Bounds from closed walks for the attractive Hubbard model on the Laves graph at n = 1

Spin-½ electrons move on an infinite three-dimensional lattice with sites A, B, C and D in each cell. Each cell's bonds, with the far end's cell offset in brackets, are A–B, A–C, A–D, B–C(1,0,0), C–D(0,1,0), D–B(0,0,1). Each site has three bonds.

  H = −Σ_bonds t T_ij + Σ_sites U d_i,

with T_ij = Σ_σ (c†_iσ c_jσ + h.c.), n_i = n_i↑ + n_i↓ and d_i = n_i↑ n_i↓. Here t = 1 and U = −8. There is n = 1 electron per site, and e is the ground-state energy per site. What do closed walks prove about e and ⟨d⟩?

Bounds are rounded outwards (lower ones down, upper ones up), and a tiny safety margin can shift even round values. Gaps come from the printed bounds, as does the percentage after “at least”, which is rounded down.

The Langer–Mattis bound. The lattice is bipartite, so averaging over particle–hole conjugation makes every ⟨n_iσ⟩ = ½. Then b_iσ = (2n_i,−σ − 1)c_iσ has {b, b†} = 1 and ⟨{c, b†}⟩ = 0, so c and b obey Pauli's principle as two orbitals would. Since d = (c†b + b†c)/4 + n_σ/2, H is quadratic in them apart from U/4 per site, and a level ε of the hopping matrix gives the block [[ε, −1], [−1, 0]] for each spin. Filling the negative levels gives
  e ≥ −2 − avg √(ε² + 4),
where avg is the mean over that matrix's spectrum. The Fermi sea in a staggered potential ±Δ, averaged over its sign, has ⟨d_i⟩ = ¼ + m_i², m_i being its staggered shift of ⟨n_i↑⟩. With |U|m² ≥ 2Δm − Δ²/|U|,
  e ≤ −2 + Δ²/8 − avg √(ε² + Δ²).

At wave vector k the levels solve ε⁴ − 6ε² + (2 cos k₁ + 2 cos k₂ + 2 cos k₃ + 2 cos(k₁ + k₂ + k₃))ε + 3 − 2 cos(k₁ + k₂) − 2 cos(k₁ + k₃) − 2 cos(k₂ + k₃) = 0. Let w count the walks of j steps to each site. Then Σw², averaged over the start, is M_2j = avg ε^2j.
  From A (and likewise B, C and D), by j:
    1: 1 on B, C, D. Σw² = 3.
    2: 3 on A; 1 on B(−1,0,0), C(0,−1,0), D(0,0,−1), B(0,0,1), D(0,1,0), C(1,0,0). Σw² = 15.
    3: 5 on B, C, D; 1 on B(−1,−1,0), D(−1,0,−1), A(−1,0,0), C(0,−1,−1), A(0,−1,0), A(0,0,−1), A(0,0,1), A(0,1,0), B(0,1,1), A(1,0,0), C(1,0,1), D(1,1,0). Σw² = 87.
    4: 15 on A; 7 on 6 sites; 1 on 24 sites. Σw² = 543.
    5: 29 on 3 sites; 9 on 12 sites; 3 on A(−1,−1,−1), A(1,1,1); 2 on 9 sites; 1 on 24 sites. Σw² = 3573.
    6: 87 on A; 47 on 6 sites; 13 on 12 sites; 12 on 6 sites; 11 on 6 sites; 2 on 18 sites; 1 on 30 sites. Σw² = 24543.
So M_2 = 3, M_4 = 15, M_6 = 87, M_8 = 543, M_10 = 3573 and M_12 = 24543.

In x = ε², the square root has negative even derivatives and positive odd ones. So Gauss's quadrature overestimates its mean, and Radau's, with an extra node at x = 0, underestimates it.
  One Gauss node, at M_2: e ≥ −2 − √(3 + 4) ≥ −4.6458.
  One Radau node, at M_4/M_2 = 5 with weight M_2²/M_4 = 0.6, and Δ = 3.6: −2 + 1.62 − (0.4) × 3.6 − (0.6)√(5 + 12.96) gives e ≤ −4.3627.
More nodes are zeros of the orthogonal polynomials P_(j+1) = εP_j − a_j P_(j−1), with a_j = 3, 2, 2, 2, 3.25, 79/52. Each sum is of weight × square root, and its bound is certified from unrounded values.
  Gauss, to M_6: x² − 7x + 6 = 0 at 1.00000 and 6.00000; 0.60000 × 2.23607 + 0.40000 × 3.16228 ≈ 2.60655, so e ≥ −4.6066.
  Radau, to M_8, Δ = 3.6: x² − 9x + 16 = 0 at 2.43845 and 6.56155; 0.25000 × 3.60000 + 0.46595 × 3.92409 + 0.28405 × 4.41832 ≈ 3.98345, so e ≤ −4.3634.
  Gauss, to M_10: 4x³ − 49x² + 155x − 78 = 0 at 0.61780, 4.31164 and 7.32056; 0.47123 × 2.14891 + 0.38620 × 2.88299 + 0.14257 × 3.36460 ≈ 2.60573, so e ≥ −4.6058.
  Radau, to M_12, Δ = 3.6: 26x³ − 358x² + 1363x − 1139 = 0 at 1.15853, 4.91099 and 7.69971; 0.13872 × 3.60000 + 0.39664 × 3.75746 + 0.37190 × 4.22741 + 0.09274 × 4.54530 ≈ 3.98346, so e ≤ −4.3634.
Walks of 16, 24 or 32 steps give −4.6058 ≤ e ≤ −4.3634, in <0.1 s. By Radau's rule the lower formula is at most −4.6057.

Anderson's bound instead spreads one cell of H − μN over equivalent terms of an operator h on the sites B000 A100 B100 C100 D100 D110, numbered from 1, and takes its lowest level over all particle numbers. Sites are named by position, so B100 is site B of cell (1,0,0). The best weights, at μ = −4.01, round to
  h = −3.88(T_14 + T_23 + T_25 + T_46)/4 − 2.12 T_24 − 2.5(d_1 + d_3 + d_5 + d_6)/4 − 29.5(d_2 + d_4)/2 + 1.28(n_1 + n_3 + n_5 + n_6)/4 + 14.76(n_2 + n_4)/2.
With 0, 1, 2, … electrons the lowest levels are about 0.00, −0.04, −1.73, −1.69, −2.170, −1.97, −2.191, −1.96, −2.14, −1.65, −1.67, 0.03, 0.08. The proved minimum gives e ≥ [−2.1915 − 4.01 × 4]/4 ≥ −4.5579.
Below, U varies, and the best bounds' gap is relative to U/2 minus the upper bound.
U | Langer–Mattis | cluster | upper bound | gap
−2 | −2.1504 | −2.2918 | −2.0404 | 11%
−4 | −2.8997 | −2.9617 | −2.6678 | 35%
−8 | −4.6058 | −4.5579 | −4.3634 | 54%
−16 | −8.3501 | −8.2726 | −8.1860 | 47%
−32 | −16.1840 | −16.1315 | −16.0935 | 41%
The cluster is better at U = −8, −16 and −32. At large |U| the two formulas tend to U/2 − 6/|U| and U/2 − 3/|U|.

At U = −8, a matrix-product state of bond dimension 120 on independent rods improves the upper bound to −4.3660, so at least 1% of the gap between the two 32-step bounds lies on the upper side. Thus −4.5579 ≤ e ≤ −4.3660. The lower bound comes from the cluster, as worked above. Since e is concave in U with slope ⟨d⟩, the chord to U = −2 gives ⟨d⟩ ≥ (−2.1504 + 4.3660)/6 ≥ 0.369, and that to U = −16 gives ⟨d⟩ ≤ (−4.3660 + 8.2726)/8 ≤ 0.489. Uncertified, the lower formula's slope is 0.448, and the best trial state has 0.461.